A one-dimensional cluster ABC with contact forces

The real line holds one particle A of mass 2, one particle B of mass 1 and a fixed centre C. H = Σpᵢ²/2mᵢ + Σgᵢⱼδ(xᵢ − xⱼ) over three pairs (ħ = 1), where g(AB) = −2, g(AC) = 1 and g(BC) = −2. Is ABC stable, and where is the bottom E of its spectrum?

Decimal bounds, including those on the margin of stability, are rounded outwards (lower ones down, upper ones up). Percentages come from the printed bounds.

A pair of reduced mass μ has the cusp exp(−κ|x|), with κ = −μg: κ(AB) = 2 × 2/3 = 4/3, κ(AC) = −1 × 2 = −2 and κ(BC) = 2 × 1 = 2. So AB is bound at −½ × 4/3 × 2 = −4/3 and BC is bound at −½ × 2 × 2 = −2.

Share each particle's kinetic energy equally among its attractive pairs (one for A, two for B), which then have reduced masses μ(AB) = 1 and μ(BC) = 2. Dropping the AC repulsion leaves E ≥ −Σμg²/2 = −6.

Barta: E is at least the least Hψ/ψ of any positive ψ. The product ψ of the three cusps cancels every δ, and decays in each gap at the rate a = Σκ of the pairs spanning it. With vᵢ = −∂ᵢ ln ψ/mᵢ, the three orderings up to reflection have
ordering | a | v | Hψ/ψ = −Σ½mv²
ABC | −2/3, 0 | 1/3, −2/3, 0 | −1/9 − 2/9 = −1/3
ACB | −2/3, 10/3 | 1/3, 0, 10/3 | −1/9 − 50/9 = −17/3
BAC | 10/3, 0 | −10/3, 5/3, 0 | −50/9 − 25/9 = −25/3
The least value, in BAC, proves E ≥ −25/3 ≥ −8.3334. The rate between A and BC is −2/3, so ψ is not normalizable and is no trial state.

The v need not be a gradient. Squaring ∂ᵢ + mᵢvᵢ proves E ≥ −max Σ½mv² whenever the separation speeds of two neighbours, before and after their exchange, add up to at least −2g: 4 for AB, −2 for AC and 4 for BC. The centre C keeps v = 0. The optimum rounds to this, with v reversed and negated in mirror images.
ordering | v | Σ½mv²
ABC | −1.79, −1.21, 0 | 3.93615
ACB | 0, 0, 2.79 | 3.89205
BAC | −2.28, 1.14, 0 | 3.8988
In ACB, for instance, AC has 0 − 1.14 = −1.14 with CAB and CB has 2.79 + 1.21 = 4 with ABC. Hence E ≥ −3.93615.

For an upper bound, let the rate in a gap depend freely on the two groups that it separates: a = 1.2 for A–BC, 2.8 for B–AC and 2 for C–AB.
ordering | probability | v | Σ½mv² | contacts Σga
ABC | 0.4667 | −0.6, −0.8, 0 | 0.6800 | −2.4 − 4 = −6.4
ACB | 0.3333 | −0.6, 0, 2.8 | 4.280 | 1.2 − 5.6 = −4.4
BAC | 0.2000 | −2.8, 0.4, 0 | 4.080 | −5.6 + 2 = −3.6
The unrounded entries give E ≤ −2.6133, and sums of 3, 8 and 24 such functions give −2.7590, −2.8692 and −2.8927 (0.61 s).

Against E ≤ −2.8927, relative gaps are 107% for shared kinetic energy, 188% for Barta and 35% for the unrounded v, whose bound is −3.9049 (7 ms). Dropping the AC repulsion lowers that to −4.202. Uncertified, the optimum's multipliers (and the trial state) give probability 0.234 (0.402) to ABC, 0.400 (0.375) to ACB and 0.366 (0.223) to BAC, while ⟨δ⟩ is 1.67 (1.24) for AB, under 0.01 (0.62) for AC and 2.23 (1.96) for BC.

Thresholds are −2 for A + BC, −4/3 for C + AB and 0 for B + AC. So ABC is stable, by at least 0.8927 and at most 1.9049, against A + BC.